Saturation field of competing exchange on the kagome lattice with fully connected hexagons, J = (0.8, −1, 1)

Spins 1/2 sit on the infinite kagome lattice with fully connected hexagons. Its 2D cell has three sites (A1 to A3), and A2(0,−1) is A2 shifted by (0,−1) cells. Each cell's 15 bonds form three symmetry classes:
class 1, J₁ = 0.8: A1–A2, A1–A2(0,−1), A1–A3, A1–A3(1,−1), A2–A3, A2–A3(1,0) (making a connected net)
class 2, J₂ = −1: A1–A2(−1,0), A1–A2(1,−1), A1–A3(1,0), A1–A3(0,−1), A2–A3(0,1), A2–A3(1,−1) (second neighbours, making separate nets)
class 3, J₃ = 1: A1–A1(1,0), A2–A2(1,−1), A3–A3(0,1) (diameters of the hexagons, making chains)
H = Σ J Sᵢ·Sⱼ − h Σ Sᶻᵢ counts each bond once, with ħ = 1. Bound h*, the least h at which the fully polarized state is a ground state.

Bounds are rounded outwards (lower ones down, upper ones up), and a tiny safety margin can shift even round values. Gaps come from the printed bounds.

Let p₁, p₂, p₃ average the singlet projector Π = 1/4 − S·S by class, and n average ν = 1/2 − Sᶻ. A cell's energy exceeds the polarized state's by −4.8 p₁ + 6p₂ − 3p₃ + 3hn. Since 0 ≤ Πᵢⱼ ≤ νᵢ + νⱼ, and the antiferromagnetic couplings sum to 5.2 at A1, h* ≤ 5.2.

Give a magnon, or one flipped spin, the amplitudes u = 0, −1, 1 on A1, A2, A3, changing sign with each step along the second axis. A bond's Π is then (Δu)²/2, and by class Σ(Δu)² is 4 × 1² + 2 × 2² = 12, 4 × 1² = 4 and 2 × 2² = 8. So h* ≥ (0.8 × 12 − 4 + 8)/(2 × 2) = 17/5 = 3.4.

This optimized state lies below the polarized one for h under its entry, by interval arithmetic.
state | h* ≥
one magnon, with Bloch phases (120°, −120°) per cell | 3.899
A search for compact bound states of two, three or four magnons found none that beats one magnon.

Spread the coefficients of −4.8 p₁ + 6p₂ − 3p₃ + 3hn over a cluster to make an operator W, perhaps with added terms whose weights cancel over equivalent places. If W ≥ 0, then summing its symmetry copies shows that no state lies below the polarized one, so h* ≤ h. Here is one of 24 clusters tried with tuned weights, the best trade-off of bound and simplicity in its size range:
I, a class-1 bond with three of its 13 neighbours: A1, A2, A3, A1(1,0), A2(1,−1)
The table has the best h at which a search by Newton's method certified each, to 0.001, with the number of free weights in brackets.
cluster | sites | equal weights | tuned weights | added pair terms | added three-site terms | gap relative to 3.899 | seconds
I | 5 | 5.034 | 3.931 (4) | 3.901 (8) | 3.901 (13) | 0.051% | 0.5

At h = 3.94, number the sites of I from 1 to 5 and share out these weights evenly:
Π, class 1, total −4.8: −0.92 over 1–2; −4.95 over 1–3, 2–3; 1.07 over 4–5
Π, class 2, total 6: 6 over 1–5, 2–4
Π, class 3, total −3: −3 over 1–4, 2–5
ν, total 11.82: 7.33 over 1, 2; 3.61 over 3; 0.88 over 4, 5
With 1 to 5 flipped spins, W's lowest levels are 0.0017, 0.0078, 1.4, 4.7, 12. Interval Cholesky factorization proves W ≥ 0.0016 outside the polarized state, where it vanishes, so h* ≤ 3.94. The table's 3.931 comes from a separate certificate at that h, with the weights tuned to seven decimals.

The best upper bound is the table's entry for I with added pair terms, whose certificate isn't printed. So 3.899 ≤ h* ≤ 3.901. The two sides are only 0.002 apart.